Density-matrix conditions for a 10-site piece of the triangular lattice in the Hubbard model

The sites, with one orbital each, lie on a triangular grid:

 1   2   3   4   5
   6   7   8   9  10

The 17 nearest-neighbour bonds are 1–2–3–4–5, 6–7–8–9–10, 1–6, 2–6, 2–7, 3–7, 3–8, 4–8, 4–9, 5–9 and 5–10. The Hamiltonian is H = −t Σ hᵢⱼ + Σ εᵢnᵢ + U Σ nᵢ↑nᵢ↓, where hᵢⱼ = Σσ (c†ᵢσ cⱼσ + h.c.) hops along a bond. Here t = −1 and U = 12, so energies are in units of |t|. The site energy εᵢ is 2 on sites 2 and 9, and 0 elsewhere.

We bound E₀, the lowest energy of this finite lattice model with nine electrons and any spin, by minimizing ⟨H⟩ under conditions that every two-electron density matrix obeys. The dual solutions are verified in interval arithmetic.

Bounds are rounded outwards (lower ones down, upper ones up). Gaps, gains and their percentages come from the printed numbers.

The one-electron levels are −2, −1.538, −1.318, −0.773, 0 (twice), 0.276, 1.520, 3.581 and 4.253, so nine free electrons leave an open shell, with one in the two orbitals at 0. The best determinant found gives E₀ ≤ −1.044 and a Lanczos vector of spin 1/2 over 52,920 determinants gives E₀ ≤ −1.898, a correlation energy of 0.854.

Averaged over spin rotations and the symmetry (1↔10, 2↔9, 3↔8, 4↔7, 5↔6), the one- and two-electron density matrices have 1355 distinct entries, which fix ⟨H⟩ and are tied by ⟨Σnᵢ⟩ = 9 and ⟨c†c(Σnᵢ − 9)⟩ = 0. Condition D asks for ⟨A†A⟩ ≥ 0 for every combination A of products cc, which gives blocks of 55 singlet and 45 triplet pairs. Alone, it lets all 36 electron pairs take the ground state of two electrons with the one-body terms divided by 8. That energy is at least −0.4448 for a singlet and −0.4423 for a triplet, so E₀ ≥ 36×(−0.4448) = −16.0128. This puts 6.62 electrons in one orbital.

Q does the same for c†c†, and G for c†c less a constant, with 100 charge and 100 spin operators. T1 and T2 ask for ⟨A†A + AA†⟩ ≥ 0 with A made of ccc or of c†cc, in which three-electron terms cancel. Here their terms lie on at most two sites or on one of the 28 connected triples. Symmetry splits the blocks further.

conditions | largest block | seconds | E₀ ≥ | gap/correlation energy
DQ | 30 | 1.8 | −6.486 | 537%
DG | 50 | 3.3 | −4.027 | 249%
DQG | 50 | 4.2 | −3.829 | 226%
DQG + T1 | 73 | 5.4 | −3.217 | 154%
DQG + T2 terms within a bond | 56 | 4.7 | −3.503 | 188%
DQG + T2 terms on any two sites | 140 | 6.4 | −3.034 | 133%
DQG + T1 + T2 | 224 | 19 | −2.656 | 89%

The optima found violate the missing conditions by these lowest eigenvalues, for A with a unit vector of coefficients over distinct products of spin orbitals.

optimum | Q (singlet, triplet) | G (charge, spin) | T1 (spin ½, 3/2) | T2 (spin ½, 3/2)
D | −3.3, −3.3 | −12, −23 | −2.8, −2.1 | −15, −14
DQ | imposed | −0.69, −0.95 | −0.18, −0.11 | −0.89, −0.93
DG | −0.069, −0.020 | imposed | −0.11, −0.031 | −0.14, −0.077
DQG | imposed | imposed | −0.10, −0.017 | −0.15, −0.079
DQG + T1 | imposed | imposed | imposed | −0.051, −0.059

A most violated T2 operator at the DQG optimum has 0.4%, 84.0% and 15.6% of its weight on one, two and three sites. Of the 1.173 that T1 and T2 gain together, T1 alone brings 52% and T2 within bonds 28%. Taking one block out of DQG lowers its unrounded bound by 2.129 for D's singlets, 0.396 for G's spin block, 0.196 for Q's singlets, 0.075 for G's charge block and 0.024 for D's triplets, and by under 0.001 for Q's triplets. Some of the uncertified optimal moments compare with the symmetry-averaged trial state's as follows.

moment | DQ | DQG | all five | trial state
⟨n₁⟩ | 0.928 | 0.937 | 0.956 | 0.969
⟨n₂⟩ | 0.823 | 0.818 | 0.785 | 0.762
⟨n₃⟩ | 0.914 | 0.909 | 0.907 | 0.899
⟨n₄⟩ | 0.909 | 0.909 | 0.912 | 0.920
⟨n₅⟩ | 0.926 | 0.928 | 0.940 | 0.950
⟨n₁↑n₁↓⟩ | 0.006 | 0.009 | 0.014 | 0.013
⟨n₂↑n₂↓⟩ | 0.002 | 0.005 | 0.010 | 0.012
⟨n₃↑n₃↓⟩ | 0.009 | 0.015 | 0.023 | 0.022
⟨n₄↑n₄↓⟩ | 0.008 | 0.013 | 0.022 | 0.022
⟨n₅↑n₅↓⟩ | 0.008 | 0.010 | 0.016 | 0.013
⟨h₁₂⟩ | −0.755 | −0.563 | −0.487 | −0.491
⟨h₁₆⟩ | −0.777 | −0.494 | −0.423 | −0.273
⟨h₂₃⟩ | −0.888 | −0.602 | −0.595 | −0.584
⟨h₂₆⟩ | −0.375 | −0.408 | −0.347 | −0.278
⟨h₂₇⟩ | −0.388 | −0.446 | −0.432 | −0.379
⟨S₁·S₂⟩ | −0.543 | −0.234 | −0.239 | −0.314
⟨S₁·S₆⟩ | −0.682 | −0.229 | −0.257 | −0.112
⟨S₂·S₃⟩ | −0.683 | −0.208 | −0.199 | −0.236
⟨S₂·S₆⟩ | −0.061 | −0.006 | −0.001 | 0.030
natural occupation 4 | 1.677 | 1.295 | 1.277 | 1.231
natural occupation 5 | 0.937 | 0.967 | 0.950 | 0.951
natural occupation 6 | 0.323 | 0.722 | 0.770 | 0.880

As U varies, the first three rungs give these lower bounds.

U | best determinant | trial spin | E₀ ≤ | DQ | DG | DQG | last gap/correlation energy
−4 | −21.900 | 1/2 | −22.888 | −142.669 | −24.129 | −24.039 | 116%
1 | −9.113 | 1/2 | −9.254 | −9.681 | −9.359 | −9.334 | 57%
2 | −7.057 | 1/2 | −7.587 | −8.742 | −7.928 | −7.870 | 53%
4 | −3.943 | 1/2 | −5.154 | −7.709 | −6.120 | −6.000 | 70%
8 | −1.800 | 1/2 | −2.826 | −6.855 | −4.602 | −4.435 | 157%
16 | −0.677 | 1/2 | −1.398 | −6.282 | −3.750 | −3.516 | 294%